A particle in a polyomino of 18 squares

A B · C ·
D E F G H
I J K L M
N O · · ·
P Q R · ·

A to R are unit squares. Bound the lowest eigenvalue λ of the continuum −∇² in the lettered region, with ψ = 0 on its walls. How much does λ rise when one square is removed?

Bounds, including those on each rise, are rounded outwards (lower ones down, upper ones up). Gaps and rises come from the printed bounds.

Enlarging the region lowers λ, so the enclosing 5×5 box gives λ ≥ π²(1/25 + 1/25) ≥ 0.7895. Rounding it into a disc of the same area 18 also lowers it (Faber–Krahn), so λ ≥ 2.4048²π/18 ≥ 1.009. Along a wall-to-wall chord of length ℓ, the kinetic energy is at least π²/ℓ² per unit probability. Summed over the axis-parallel chords through a point, 1/ℓ² is 1/25 + 1/25 = 2/25 in D, E, I and J; 1/25 + 1/9 = 34/225 in G, L, P and Q; 1/25 + 1/4 = 29/100 in A, B, F, H, K, M, N and O; 1/9 + 1 = 10/9 in C and R. So λ ≥ 2π²/25 ≥ 0.7895.

The inscribed 2×5 rectangle ABDEIJNOPQ gives λ ≤ 29π²/100 ≤ 2.863. A better trial state mixes the normalized ground states of two rectangles, each extended by zero: u₁ on ABDEIJNOPQ (2×5, level 2.863) and u₂ on DEFGHIJKLM (5×2, level 2.863). Where they overlap, (∫uᵢuⱼ, ∫∇uᵢ·∇uⱼ) is (0.336, 0.266) for u₁u₂. These are rounded to the safe side, and ψ = u₁ + u₂ has ∫ψ² ≥ 2.672 and ∫|∇ψ|² ≤ 6.258, so λ ≤ 2.343.

Hersch's method gives each shared edge its own number p, and adds p∫ψ² over that edge to the energy on one side and −p∫ψ² on the other, which changes nothing in total. Each square then separates into intervals with these Robin coefficients at their ends (∞ at walls), and λ is at least the lowest square's level. The table gives each interval's two coefficients and its ground state, with rounded constants and coordinates measured within the square, and adds up the exact levels, each rounded down.

square | x ends: ground state | y ends: ground state | level ≥
A | (∞, −0.51): sin(1.15x) | (−0.8, ∞): sin(0.759(1−y)) | 1.333 + 0.576 = 1.909
B | (0.51, ∞): sin(1.84(1−x)) | (−1.45, ∞): sinh(1.22(1−y)) | 3.389 − 1.478 = 1.911
C | (∞, ∞): sin(πx) | (−2.84, ∞): sinh(2.82(1−y)) | 9.869 − 7.952 = 1.917
D | (∞, −0.49): sin(1.18x) | (−0.07, 0.8): cos(0.734y + 0.095) | 1.382 + 0.538 = 1.920
E | (0.49, 0.65): cos(1.02x − 0.45) | (−0.06, 1.45): sin(0.934(1−y) + 0.57) | 1.035 + 0.872 = 1.907
F | (−0.65, 0.37): cosh(0.756(1−x) + 0.54) | (0.01, ∞): sin(1.58(1−y)) | −0.572 + 2.487 = 1.915
G | (−0.37, 1.33): sin(0.594(1−x) + 0.42) | (0.12, 2.84): sin(1.25(1−y) + 0.42) | 0.352 + 1.565 = 1.917
H | (−1.33, ∞): sinh(1.03(1−x)) | (0.27, ∞): sin(1.73(1−y)) | −1.058 + 2.978 = 1.920
I | (∞, −0.46): sin(1.21x) | (0.44, 0.07): cos(0.678y − 0.58) | 1.455 + 0.460 = 1.915
J | (0.46, 0.72): cos(1.03x − 0.42) | (1.06, 0.06): cos(0.921y − 0.86) | 1.061 + 0.847 = 1.908
K | (−0.72, 0.67): cosh(0.736(1−x) + 1.5) | (∞, −0.01): sin(1.56y) | −0.542 + 2.447 = 1.905
L | (−0.67, 0.99): sinh(0.558(1−x) + 0.64) | (∞, −0.12): sin(1.49y) | −0.311 + 2.221 = 1.910
M | (−0.99, ∞): sin(0.173(1−x)) | (∞, −0.27): sin(1.38y) | 0.029 + 1.896 = 1.925
N | (∞, −0.34): sin(1.32x) | (1.18, −0.44): sin(0.420y + 0.34) | 1.738 + 0.176 = 1.914
O | (0.34, ∞): sin(1.76(1−x)) | (0.82, −1.06): cosh(1.09y + 0.97) | 3.102 − 1.199 = 1.903
P | (∞, 0): sin(πx/2) | (∞, −1.18): sinh(0.748y) | 2.467 − 0.560 = 1.907
Q | (0, 2.84): cos(1.18x) | (∞, −0.82): sin(0.722y) | 1.386 + 0.520 = 1.906
R | (−2.84, ∞): sinh(2.82(1−x)) | (∞, ∞): sin(πy) | −7.952 + 9.869 = 1.917

Hence λ ≥ 1.903, set by O. Subdividing tightens this. Each row below uses the optimal p on its grid for the lower bound, and Rayleigh–Ritz with piecewise biquadratic functions for the upper one. Graded parts grow as 1:3:5:… from both ends.

parts per side | numbers p | functions | lower | upper | gap/upper | time
1 | 24 | 49 | 1.911 | 2.086 | 8.4% | 10 ms
2 equal | 120 | 241 | 1.975 | 2.066 | 4.4% | 30 ms
4 equal | 528 | 1057 | 2.016 | 2.059 | 2.1% | 0.2 s
8 equal | 2208 | 4417 | 2.037 | 2.056 | 0.92% | 0.3 s
8 graded | 2208 | 4417 | 2.0443 | 2.0540 | 0.47% | 0.2 s
16 graded | 9024 | 18049 | 2.0509 | 2.0537 | 0.14% | 1.3 s

The certificate's 1.903 closes 86% of the gap between Faber–Krahn's 1.009 and the upper bound 2.0537.

Removing a square can only raise λ. The same method encloses the new level, here for seven of the squares, favouring the well-occupied ones, beside the (uncertified) probability that each held before. Rises are measured from [2.0509, 2.0537].

removed | probability | lower | upper | rise
D | 8.6% | 2.679 | 2.688 | 30% to 32%
E | 21% | 3.190 | 3.198 | 55% to 56%
I | 10% | 2.729 | 2.737 | 32% to 34%
J | 24% | 3.203 | 3.210 | 55% to 57%
K | 8.5% | 2.717 | 2.721 | 32% to 33%
L | 2.3% | 2.178 | 2.183 | 6.0% to 6.5%
N | 3.9% | 2.311 | 2.318 | 12% to 14%